A ladder of bounds on the lowest ¹A′, ³A′ and ³A″ levels of BeHeH⁵⁺ (isosceles triangle with apex angle 120°, R = 0.6 bohr)

Two electrons move in the continuum around fixed nuclei: He and H are each a distance R from Be, at an angle of 120°, where R = 0.6. In atomic units Ĥ = h₁ + h₂ + 1/r₁₂, with h = −∇²/2 − 2/r_He − 4/r_Be − 1/r_H. Energies omit the nuclear repulsion, 4/0.6 + 8/0.6 + 2/1.039 ≈ 21.925. The point group is Cs, with He at (0.48, 0, 0), Be at (−0.12, −0.09, 0) and H at (−0.49, 0.37, 0). In each of the sectors ¹A′ (totally symmetric), ³A′ and ³A″ (transforming like z), the levels are E₀ ≤ E₁ ≤ …, with each multiplet counted once. Enclose E₀.

Bounds are rounded outwards (lower ones and ρ down, upper ones up). Percentage gaps come from the printed numbers.

The simplest bound unites the centres. With the hydrogen-like g_A = −∇²/2 − 7/r_A, h = (2/7)g_He + (4/7)g_Be + (1/7)g_H, so dropping the repulsion and filling each g's shells gives at least −49 for singlets (1s²) and −30.625 for triplets (1s 2s). The states of h below −2 are counted by the eigenvalues above 1 of its Birman–Schwinger kernel. Expanding that in 1518 Sturmians, with a bound on the rest, shows that eigenvalue number 15 is at most 0.902, so there are only 14: 10×a′ + 4×a″. Gaussian orbitals |i⟩ approximate those, and 9×a′ + 4×a″ more allow for correlation. Bounds on their residuals prove h ≥ Σ eᵢ|i⟩⟨i| − 2(1 − P), where P projects on all 27. These are the main ones used below, with their radius about the centre of charge, their mean inverse distance from each kind of centre (which shows where they sit) and their e:

orbital | √⟨r²⟩ | ⟨1/r_He⟩ | ⟨1/r_Be⟩ | ⟨1/r_H⟩ | e
1a′ | 0.426 | 1.85 | 4.01 | 1.62 | −13.064
2a′ | 0.782 | 2.38 | 1.67 | 1.24 | −6.630
3a′ | 0.919 | 1.15 | 1.49 | 1.64 | −5.428
1a″ | 0.959 | 1.17 | 1.36 | 1.07 | −5.027
4a′ | 1.2 | 0.92 | 1.32 | 0.95 | −4.463
5a′ | 1.6 | 0.94 | 0.82 | 0.89 | −2.939
2a″ | 1.6 | 0.78 | 0.76 | 0.75 | −2.723
3a″ | 1.7 | 0.69 | 0.72 | 0.68 | −2.588
4a″ | 2.2 | 0.60 | 0.66 | 0.57 | −2.397

¹A′ has 19·20/2 (a′⊗a′) + 8·9/2 (a″⊗a″) = 226 configurations. ³A′ has 19·18/2 (a′⊗a′) + 8·7/2 (a″⊗a″) = 199 configurations. ³A″ has 19·8 (a′⊗a″) = 152 configurations. Without repulsion a configuration has its bare energy, the sum of its e. A state with an electron outside P is only known to lie above −13.064 − 2 = −15.064, a ceiling on every bound from these orbitals. Bazley's projection restores part of the repulsion: by Cauchy–Schwarz, 1/r₁₂ is at least the operator that is (Q r₁₂ Q)⁻¹ on a set Q of configurations and 0 elsewhere, so that replacement lowers every level.

Alone in Q, a configuration is lifted by 1/⟨r₁₂⟩, which is less than its true ⟨1/r₁₂⟩, while the others stay at their bare energies. The lowest few are:

sector | configuration | bare | ⟨r₁₂⟩ | bare + 1/⟨r₁₂⟩ | ⟨1/r₁₂⟩
¹A′ | (1a′)² | −13.064 − 13.064 = −26.128 | 0.5302 | −24.24 | 2.54
¹A′ | 1a′ 2a′ | −13.064 − 6.630 = −19.694 | 0.7598 | −18.38 | 1.77
¹A′ | 1a′ 3a′ | −13.064 − 5.428 = −18.492 | 0.8900 | −17.37 | 1.51
¹A′ | 1a′ 4a′ | −13.064 − 4.463 = −17.527 | 1.158 | −16.66 | 1.23
³A′ | 1a′ 2a′ | −13.064 − 6.630 = −19.694 | 0.9095 | −18.59 | 1.28
³A′ | 1a′ 3a′ | −13.064 − 5.428 = −18.492 | 0.9897 | −17.48 | 1.19
³A′ | 1a′ 4a′ | −13.064 − 4.463 = −17.527 | 1.194 | −16.69 | 0.984
³A′ | 1a′ 5a′ | −13.064 − 2.939 = −16.003 | 1.517 | −15.34 | 0.791
³A″ | 1a′ 1a″ | −13.064 − 5.027 = −18.091 | 1.010 | −17.10 | 1.17
³A″ | 1a′ 2a″ | −13.064 − 2.723 = −15.787 | 1.562 | −15.15 | 0.754
³A″ | 1a′ 3a″ | −13.064 − 2.588 = −15.652 | 1.651 | −15.05 | 0.712
³A″ | 1a′ 4a″ | −13.064 − 2.397 = −15.461 | 2.071 | −14.98 | 0.610

With Q made of all configurations of the lowest orbitals (19 s in all), each sector's first two levels are bounded as follows:

orbitals | size of Q in ¹A′ | E₀ ≥ | E₁ ≥ | size of Q in ³A′ | E₀ ≥ | E₁ ≥ | size of Q in ³A″ | E₀ ≥ | E₁ ≥
1 | 1 | −24.242 | −19.694 | 0 | −19.694 | −18.492 | 0 | −18.091 | −15.787
2 | 3 | −24.210 | −18.492 | 1 | −18.595 | −18.492 | 0 | −18.091 | −15.787
3 | 6 | −24.186 | −18.354 | 3 | −18.591 | −17.527 | 0 | −18.091 | −15.787
4 | 7 | −24.180 | −18.354 | 3 | −18.591 | −17.527 | 3 | −17.099 | −15.787
6 | 16 | −24.129 | −18.339 | 10 | −18.570 | −17.467 | 5 | −17.089 | −15.787
9 | 31 | −24.124 | −18.298 | 22 | −18.549 | −17.464 | 14 | −17.086 | −15.652
14 | 65 | −24.104 | −18.297 | 51 | −18.545 | −17.436 | 40 | −17.053 | −15.144
20 | 126 | −24.056 | −18.206 | 106 | −18.508 | −17.401 | 84 | −17.018 | −15.100
27 | 226 | −23.869 | −18.119 | 199 | −18.461 | −17.359 | 152 | −16.978 | −15.095

For a normalized ψ of K symmetrized correlated Gaussians, λ = ⟨Ĥ⟩ is an upper bound and r = (Ĥ − λ)ψ is the residual. If λ < ρ ≤ E₁, then (Ĥ − E₀)(Ĥ − ρ) ≥ 0, which gives Temple's E₀ ≥ λ − ‖r‖²/(ρ − λ). Even with half its kinetic energy, h is certified to stay above −22. So with T the electrons' kinetic energy and any s > 0, Ĥ + c ≥ (T + s)/2 for c = 44 + s/2. Dividing the product by Ĥ + c discounts the residual's short wavelengths, and gives the weighted bound E₀ ≥ λ − μ(ρ + c)/(ρ − λ) for a certified μ ≥ 2⟨r|(T + s)⁻¹|r⟩. Both norms are rounded up far enough to cover the rounding of λ.

¹A′ has ρ = −18.119, s = 10 and c = 49:

K | λ | ‖r‖² | μ | Temple's bound | weighted bound | seconds
4 | −23.559 | 85.1 | 0.319 | −39.3 | −25.370 | 0.2
8 | −23.665 | 60.5 | 0.121 | −34.6 | −24.339 | 0.4
16 | −23.707 | 26.4 | 0.0258 | −28.44 | −23.850 | 0.9
32 | −23.7157 | 13.1 | 0.00447 | −26.06 | −23.7404 | 1.8
64 | −23.71732 | 6.17 | 0.000518 | −24.82 | −23.72018 | 5.0
128 | −23.717504 | 2.45 | 5.29×10⁻⁵ | −24.156 | −23.717796 | 13
256 | −23.7175216 | 1.09 | 6.18×10⁻⁶ | −23.913 | −23.7175557 | 47

In the last row ρ − λ = 5.5985216, so the weighted bound subtracts 6.18×10⁻⁶·30.881/5.5985216 ≤ 0.0000341.

³A′ has ρ = −17.359, s = 10 and c = 49:

K | λ | ‖r‖² | μ | Temple's bound | weighted bound | seconds
4 | −18.011 | 82.6 | 0.684 | −144.7 | −51.205 | 0.1
8 | −18.310 | 57.2 | 0.240 | −78.5 | −26.296 | 0.3
16 | −18.408 | 34.9 | 0.0720 | −51.7 | −20.580 | 0.5
32 | −18.436 | 19.5 | 0.0144 | −36.6 | −18.860 | 1.1
64 | −18.4422 | 6.57 | 0.00173 | −24.51 | −18.4928 | 3.1
128 | −18.44283 | 2.89 | 0.000222 | −21.11 | −18.44932 | 9.9
256 | −18.442908 | 1.53 | 3.36×10⁻⁵ | −19.86 | −18.443889 | 38

In the last row ρ − λ = 1.083908, so the weighted bound subtracts 3.36×10⁻⁵·31.641/1.083908 ≤ 0.000981.

³A″ has ρ = −15.095, s = 10 and c = 49:

K | λ | ‖r‖² | μ | Temple's bound | weighted bound | seconds
4 | −16.802 | 50.1 | 0.255 | −46.2 | −21.867 | 0.2
8 | −16.921 | 32.3 | 0.0734 | −34.7 | −18.284 | 0.4
16 | −16.954 | 17.1 | 0.0176 | −26.16 | −17.275 | 0.9
32 | −16.9617 | 10.4 | 0.00351 | −22.54 | −17.0255 | 2.9
64 | −16.9630 | 4.31 | 0.000804 | −19.28 | −16.9776 | 7.4
128 | −16.96330 | 1.68 | 0.000148 | −17.863 | −16.96599 | 22
256 | −16.963349 | 1.32 | 3.28×10⁻⁵ | −17.670 | −16.963945 | 71

In the last row ρ − λ = 1.868349, so the weighted bound subtracts 3.28×10⁻⁵·33.905/1.868349 ≤ 0.000596.

Here are the lower bounds together. In brackets is each one's gap to the best upper bound, relative to the ionization energy (the ion's ground energy, from a separate trial function, less this level's upper bound: −13.063 + 23.717 = 10.654 for ¹A′, −13.063 + 18.442 = 5.379 for ³A′, −13.063 + 16.963 = 3.900 for ³A″).

method | ¹A′ | ³A′ | ³A″
united centres | −49 (237%) | −30.625 (226%) | −30.625 (350%)
bare | −26.128 (23%) | −19.694 (23%) | −18.091 (29%)
Bazley, one configuration | −24.242 (4.9%) | −18.595 (2.8%) | −17.101 (3.5%)
Bazley, 27 orbitals | −23.869 (1.4%) | −18.461 (0.34%) | −16.978 (0.38%)
Temple | −23.913 (1.8%) | −19.86 (26%) | −17.670 (18%)
weighted | −23.7175557 (0.00032%) | −18.443889 (0.018%) | −16.963945 (0.015%)
E₀ ∈ | [−23.7175557, −23.7175216] | [−18.443889, −18.442908] | [−16.963945, −16.963349]

³A′ − ¹A′ is in [5.2736326, 5.2746477], and the first row whose bound on ³A′ proves that order is "bare". ³A″ − ¹A′ is in [6.7535766, 6.7542067], and the first row whose bound on ³A″ proves that order is "bare". Adding at least 21.924 for the centres puts ¹A′ above −1.794, at least 11.803 above separated ground-state Be²⁺ + He²⁺ + H⁺ (at most −(4 − 5/16)² ≤ −13.597, by a screened 1s² trial function). Adding at least 21.924 for the centres puts ³A′ above 3.480, at least 13.480 above separated ground-state Be³⁺ + He⁺ + H⁺ (−8 − 2 = −10). The lowest triplet is ³A′, as the same methods give ³A″ ≥ −16.963945. The last trial functions have these means, which are not bounds (Σ runs over the electrons, and equivalent centres are averaged):

state | kinetic energy | r₁₂ | 1/r₁₂ | Σ1/r_He | Σ1/r_Be | Σ1/r_H
¹A′ | 14.618 | 0.584 | 2.276 | 3.721 | 7.490 | 3.211
³A′ | 13.522 | 0.958 | 1.216 | 4.110 | 5.533 | 2.827
³A″ | 11.266 | 1.10 | 1.079 | 2.939 | 5.201 | 2.628